Bound states of a network with nine attractive vertices and one lead

The wires are AB, BD, FH, FI of length 1; AC, BE, CF, DH, EJ, FG, GI, HJ of length 2. A half-infinite lead starts at G. A continuous ψ has the energy ∫ψ′² + Σαψ(vertex)², with α = −1 at A, B, C, D, E, G, H, I and J; α = 0 at F. Count the levels λ = −κ² below the continuum, and bound them.

Bounds on λ and κ are rounded outwards (lower ones down, upper ones up), and for the supersolution κ coth κℓ is rounded down and κ/sinh κℓ up. Percentages and factors come from the printed bounds, and are rounded up.

For given vertex values, named after the vertices, the least energy is approached with ψ linear on the wires and nearly constant on the leads:

A²/2 + 3B²/2 + D²/2 + 3F² + H² + I²/2 − 2AB − AC − 2BD − BE − CF − DH − EJ − FG − 2FH − 2FI − GI − HJ
= (1/2)(A − 2B − C)² − (1/2)(C + 2B + F)² + (1/2)(D − 2B − H)² + (1/2)(I − 2F − G)² − (1/2)(G + 3F)² + 6(F + B/6 − H/6)² − (2/3)(B + 3E/4 + 5H/4)² + (3/8)(E + 5H/3 − 4J/3)² + (1/3)(H + J)² − J².

With four negative squares, there are exactly four negative levels.

Cutting every wire at its midpoint lowers all levels, and forcing ψ = 0 at a vertex's neighbours raises the lowest. Either way, each attractive vertex is left at the centre of a star, whose κ solves one equation.

vertex | cut star | pinned star
A, D, I | κ[tanh(κ/2) + tanh(κ)] = 1, κ ≤ 0.888 | unbound: Σ1/ℓ = 3/2 ≥ 1
B | κ[2 tanh(κ/2) + tanh(κ)] = 1, κ ≤ 0.745 | unbound: Σ1/ℓ = 5/2 ≥ 1
C, E, J | κ[2 tanh(κ)] = 1, κ ≤ 0.772 | unbound: Σ1/ℓ = 1 ≥ 1
G | κ[1 + 2 tanh(κ)] = 1, κ ≤ 0.514 | unbound: Σ1/ℓ = 1 ≥ 1
H | κ[tanh(κ/2) + 2 tanh(κ)] = 1, κ ≤ 0.67 | unbound: Σ1/ℓ = 2 ≥ 1

So λ₁ ≥ −0.789. No pinned star binds, though the network does.

For given vertex values, the least energy plus κ²∫ψ² is a quadratic form. Its matrix Q has the diagonal α + κ×(leads) + Σκ coth κℓ and the off-diagonals −κ/sinh κℓ. At κ = 0.77, (κ coth κℓ, κ/sinh κℓ) is (1.190, 0.908) for ℓ = 1; (0.844, 0.347) for ℓ = 2. Rounded down and applied to (51, 46, 31, 47, 38, 10, 5, 19, 11, 29), Q gives

A: 1.034×51 − 0.908×46 − 0.347×31 = 0.209
B: 2.224×46 − 0.908×(51 + 47) − 0.347×38 = 0.134
C: 0.688×31 − 0.347×(51 + 10) = 0.161
D: 1.034×47 − 0.908×46 − 0.347×19 = 0.237
E: 0.688×38 − 0.347×(46 + 29) = 0.119
F: 4.068×10 − 0.347×(31 + 5) − 0.908×(19 + 11) = 0.948
G: 1.458×5 − 0.347×(10 + 11) = 0.003
H: 1.878×19 − 0.347×(47 + 29) − 0.908×10 = 0.23
I: 1.034×11 − 0.908×10 − 0.347×5 = 0.559
J: 0.688×29 − 0.347×(38 + 19) = 0.173

Such a positive vector with no negative row (a supersolution) makes Q positive semidefinite, so λ₁ ≥ −0.5929. In general Q has one negative pivot for each level below −κ². Take the pivots from A to J.

At κ = 0.767 they are 1.03, 1.42, 0.501, 0.373, 0.418, 3.72, 1.42, 1.08, 0.592, 0.018, and at 0.766 the negative one is J's −0.0075, so −0.5883 ≤ λ₁ ≤ −0.5867.
At κ = 0.569 they are 0.805, 0.794, −0.095, 3.10, 0.508, 3.28, 0.917, 1.26, 0.182, 0.0027, and at 0.568 the negative ones are C's −0.10 and J's −0.0015, so −0.3238 ≤ λ₂ ≤ −0.3226.
At κ = 0.515 they are 0.752, 0.622, −0.368, 1.13, 0.380, 3.00, 0.787, 1.10, −0.014, 0.0031, and at 0.514 the negative ones are C's −0.37, I's −0.018 and J's −0.051, so −0.2653 ≤ λ₃ ≤ −0.2641.
At κ = 0.231 they are 0.553, −0.207, 3.27, 0.043, −1.50, 4.21, 0.246, 0.400, −2.26, 0.0018, and at 0.23 the negative ones are B's −0.21, E's −1.6, I's −2.3 and J's −0.0054, so −0.05337 ≤ λ₄ ≤ −0.05290.

Against those upper bounds, κ² of the deepest cut stars overstates the binding energies by at most 35%, a factor of 2.5, a factor of 3.0 and a factor of 12, and the supersolution, with κ set just above the numerical ground state's, overstates the first by at most 1.1%.

With R the inverse of the zero-energy form's matrix, changing one α by −1/Rᵥᵥ makes that form singular, and a level passes through zero.

vertex | α | Rᵥᵥ | the count becomes
A | −1 | 1/4 | 5 for α < −5
B | −1 | −1 | 3 for α ≥ 0
C | −1 | −23/4 | 3 for α ≥ −19/23 ≈ −0.826
D | −1 | −4 | 3 for α ≥ −3/4
E | −1 | 2 | 5 for α < −3/2
F | 0 | 1/4 | 5 for α < −4
G | −1 | 1/4 | 5 for α < −5
H | −1 | 2 | 5 for α < −3/2
I | −1 | 1/4 | 5 for α < −5
J | −1 | −1 | 3 for α ≥ 0